Weighted clusters for the spin-1/2 XXZ model on the bond-decorated lonsdaleite lattice, J = (1, 1), Δ = 0.5

Spins 1/2 sit on the infinite lonsdaleite lattice with an extra site on every bond. Its 3D cell has twelve sites (A1 to A4, B1 to B6, C1, C2), and B3(0,1,0) is B3 shifted by (0,1,0) cells. Each cell's 16 bonds form two symmetry classes:
class 1, J₁ = 1: A1–B1, A1–B2, A1–B3(0,1,0), A2–B1, A2–B2(1,0,0), A2–B3, A3–B4, A3–B5(−1,0,0), A3–B6, A4–B4, A4–B5, A4–B6(0,−1,0) (making sheets)
class 2, J₂ = 1: A1–C1, A2–C2, A3–C1, A4–C2(0,0,1) (making three-site paths)
H = Σ J (SˣᵢSˣⱼ + SʸᵢSʸⱼ + Δ SᶻᵢSᶻⱼ) counts each bond once, with Δ = 0.5 and ħ = 1. Bound the ground-state energy per site, e.

Bounds are rounded outwards (lower ones down, upper ones up). Unless stated otherwise, gaps and percentages come from the printed numbers.

Let t₁, t₂ be the means of ⟨SˣSˣ + SʸSʸ⟩ over each class and z₁, z₂ those of ⟨SᶻSᶻ⟩ over each class. Then e = t₁ + (1/3)t₂ + 0.5 z₁ + (1/6)z₂. One bond splits by its total Sᶻ, with levels −0.625, 0.375, 0.125. Term by term, e ≥ −(4/3) × 0.625 > −0.8334.

Any state bounds e from above. These repeat a unit along the given cell vectors, perhaps with commuting or disjoint gates on top, so that interval arithmetic can evaluate them on the infinite lattice.
optimized unit | repeated by | e ≤
twelve unentangled spins | (1,0,0) (0,1,0) (0,0,1) | −0.3333
twelve spins with 16 commuting gates exp(−iθSᶻSᶻ), one a bond, in local axes | (1,0,0) (0,1,0) (0,0,1) | −0.4150
one 12-site cluster | (1,0,0) (0,1,0) (0,0,1) | −0.3943
one 16-site and one 8-site cluster joined by five 4-site gates | (1,2,0) (1,0,0) (0,0,1) | −0.4191

For Anderson's cluster bound, spread one cell's total couplings, 12 for t₁, 4 for t₂, 6 for z₁ and 2 for z₂, over the matching terms in a cluster, to make an operator W. Averaged over its symmetry copies, ⟨W⟩ = 12e in the ground state, so e ≥ λ/12 for its lowest eigenvalue λ. The weights can be tuned, and other terms added with weights that cancel over equivalent places, since neither changes that average. These are six of 47 clusters tried with tuned weights, each the best trade-off of bound and simplicity in its size range, except IV, picked as a weaker contrast:
I, A1 with its four neighbours: A1, C1, B1, B2, B3(0,1,0)
II, A1 with its four neighbours and two further sites: A1, B1, C1, B2, B3(0,1,0), A2, A3
III, B1 with its two neighbours and six further sites: B1, A1, A2, C1, C2, B2, B3, B2(1,0,0), B3(0,1,0)
IV, C1 with its two neighbours and six further sites: C1, A1, A3, B1, B2, B4, B6, B3(0,1,0), B5(−1,0,0)
V, B1 with its two neighbours and nine further sites: B1, A2, A1, C1, B2, B3(0,1,0), C2, B3, B2(1,0,0), A3, A2(−1,0,0), A2(0,1,0)
VI, B1 with its two neighbours and eleven further sites: B1, A2, A1, C1, B2, B3(0,1,0), C2, B3, B2(1,0,0), A3, A1(1,0,0), A1(0,−1,0), A2(−1,0,0), A2(0,1,0)

The table has certified lower bounds on e, with the number of free weights in brackets. The gap is from a row's best bound to the best trial state's energy, relative to that energy's magnitude, 0.4191.
cluster | sites | bonds by class | equal weights | tuned weights | added pair terms | added four-site terms | gap | seconds
I | 5 | 3+1 | −0.4521 | none free | none free | none free | 7.9% | <0.1
II | 7 | 4+2 | −0.5094 | −0.4470 (6) | −0.4450 (12) | −0.4448 (61) | 6.1% | 0.4
III | 9 | 6+2 | −0.4441 | −0.4399 (2) | −0.4368 (6) | −0.4366 (22) | 4.2% | 0.7
IV | 9 | 6+2 | −0.4441 | none free | none free | none free | 6.0% | 0.2
V | 12 | 8+3 | −0.4912 | −0.4360 (12) | −0.4315 (44) | not run | 3.0% | 6
VI | 14 | 10+3 | −0.5145 | −0.4348 (14) | −0.4306 (64) | not run | 2.7% | 52
On VI, tuned weights close 84% of the gap from −0.5145 and added pair terms 4.4%.

Number the sites of V from 1 to 12. Each row's terms share its weight evenly.
for | terms | equal weight | mean in a ground state of that W | tuned weight
t₁ | 1–2 | 1.5 | −0.217 | 2.8
t₁ | 1–3 | 1.5 | −0.351 | 3.6
t₁ | 2–8, 2–9 | 3 | −0.323 | 1.5
t₁ | 3–5, 3–6 | 3 | −0.190 | 4
t₁ | 5–11, 6–12 | 3 | −0.453 | 0.1
t₂ | 2–7 | 4/3 | −0.308 | 1
t₂ | 3–4 | 4/3 | −0.179 | 2.9
t₂ | 4–10 | 4/3 | −0.457 | 0.1
z₁ | 1–2 | 0.75 | −0.052 | −0.4
z₁ | 1–3 | 0.75 | −0.135 | 0.6
z₁ | 2–8, 2–9 | 1.5 | −0.079 | 2
z₁ | 3–5, 3–6 | 1.5 | −0.058 | 3
z₁ | 5–11, 6–12 | 1.5 | −0.212 | 0.8
z₂ | 2–7 | 2/3 | −0.063 | 0.8
z₂ | 3–4 | 2/3 | −0.053 | 0.7
z₂ | 4–10 | 2/3 | −0.215 | 0.5
Equal weights let t₁ be −0.453 on 5–11 but −0.190 on the equivalent 3–5. Tuning gives these two terms the weights 0.050 and 2.0, and both means become −0.288 in a mixture of the tuned W's lowest states. For total Sᶻ = 0, 1, 2, 3, 4, W's lowest levels are −5.2318, −5.2262, −5.1735, −4.9461, −4.3610, and no other sector goes below the least of them. With these rounded weights, interval Cholesky factorization proves W ≥ −5.2318, so e ≥ −0.4360.

That optimum still tells apart operators that the lattice makes equivalent. Added terms equalize the sets (a), (b) and (c) in turn, each the best of up to four tried, using six of the 32 further free weights.
set | added terms | mean just before its turn | weight
(a) | SˣSˣ + SʸSʸ on 2–10 | 0.198 | −0.099
(a) | SˣSˣ + SʸSʸ on 10–11, 10–12 | 0.256 | 0.099
(b) | SˣSˣ + SʸSʸ on 1–11, 1–12 | −0.210 | −0.426
(b) | SˣSˣ + SʸSʸ on 2–5, 2–6 | −0.198 | −0.213
(b) | SˣSˣ + SʸSʸ on 3–8, 3–9 | −0.190 | 1.202
(b) | SˣSˣ + SʸSʸ on 5–12, 6–11 | −0.228 | −0.563
(c) | SˣSˣ + SʸSʸ on 2–4 | −0.203 | −0.172
(c) | SˣSˣ + SʸSʸ on 3–7 | −0.188 | 0.613
(c) | SˣSˣ + SʸSʸ on 4–11, 4–12 | −0.216 | −0.441
The 16 earlier weights are now 0.666, 2.942, 0.155, 6.381, 1.856, 0.267, 3.687, 0.046, 0.183, 2.113, 0.606, 3.875, −0.777, 0.107, 1.298, 0.595. With this rounding, W ≥ −5.2017, so e ≥ −0.4335, a gain of 0.0025. With unrounded weights, the three steps bring 7.2%, 67.3% and 25.5% of the gain. The table's −0.4315 comes from a separate certificate, with all 44 free weights tuned to seven decimals.

The best lower bound is the table's entry for VI with added pair terms, whose certificate isn't printed. So −0.4306 ≤ e ≤ −0.4191, which is 0.0858 to 0.0973 below the unentangled state's −0.3333. Quantum Monte Carlo on 1728 sites at temperature 1/40 gives an uncertified −0.4212 ± 0.0001, 82% of the way from the lower bound to the upper.
uncertified mean | optimum of cluster VI | best trial state | difference × coefficient in e
t₁ | −0.2845 | −0.2781 | 0.0064
t₂ | −0.2970 | −0.2778 | 0.0064
z₁ | −0.0696 | −0.0726 | −0.0015
z₂ | −0.0733 | −0.0726 | 0.0001
The last column adds up to 0.0114, which differs from cluster VI's gap of 0.0115 owing to rounding.

Retuning cluster V, without added terms, at other values of Δ gives these bounds, beside its uncertified means:
Δ | e ≥ | t₁ | t₂ | z₁ | z₂
−0.1 | −0.3841 | −0.29 | −0.30 | −0.06 | −0.06
0.1 | −0.4001 | −0.29 | −0.30 | −0.06 | −0.06
0.3 | −0.4175 | −0.29 | −0.30 | −0.07 | −0.07
0.7 | −0.4560 | −0.28 | −0.29 | −0.08 | −0.08
0.9 | −0.4789 | −0.27 | −0.29 | −0.09 | −0.10
1.3 | −0.5565 | −0.18 | −0.19 | −0.18 | −0.18
Used as a trial state at another Δ, the original ground state has energy e + (z₁ + (1/3)z₂)(Δ − 0.5), which can't be below that row's bound. Since e ≤ −0.4191, Δ = 0.9 gives z₁ + (1/3)z₂ ≥ (−0.4789 + 0.4191)/0.4 ≥ −0.150 and Δ = −0.1 gives z₁ + (1/3)z₂ ≤ (−0.3841 + 0.4191)/(−0.6) ≤ −0.058.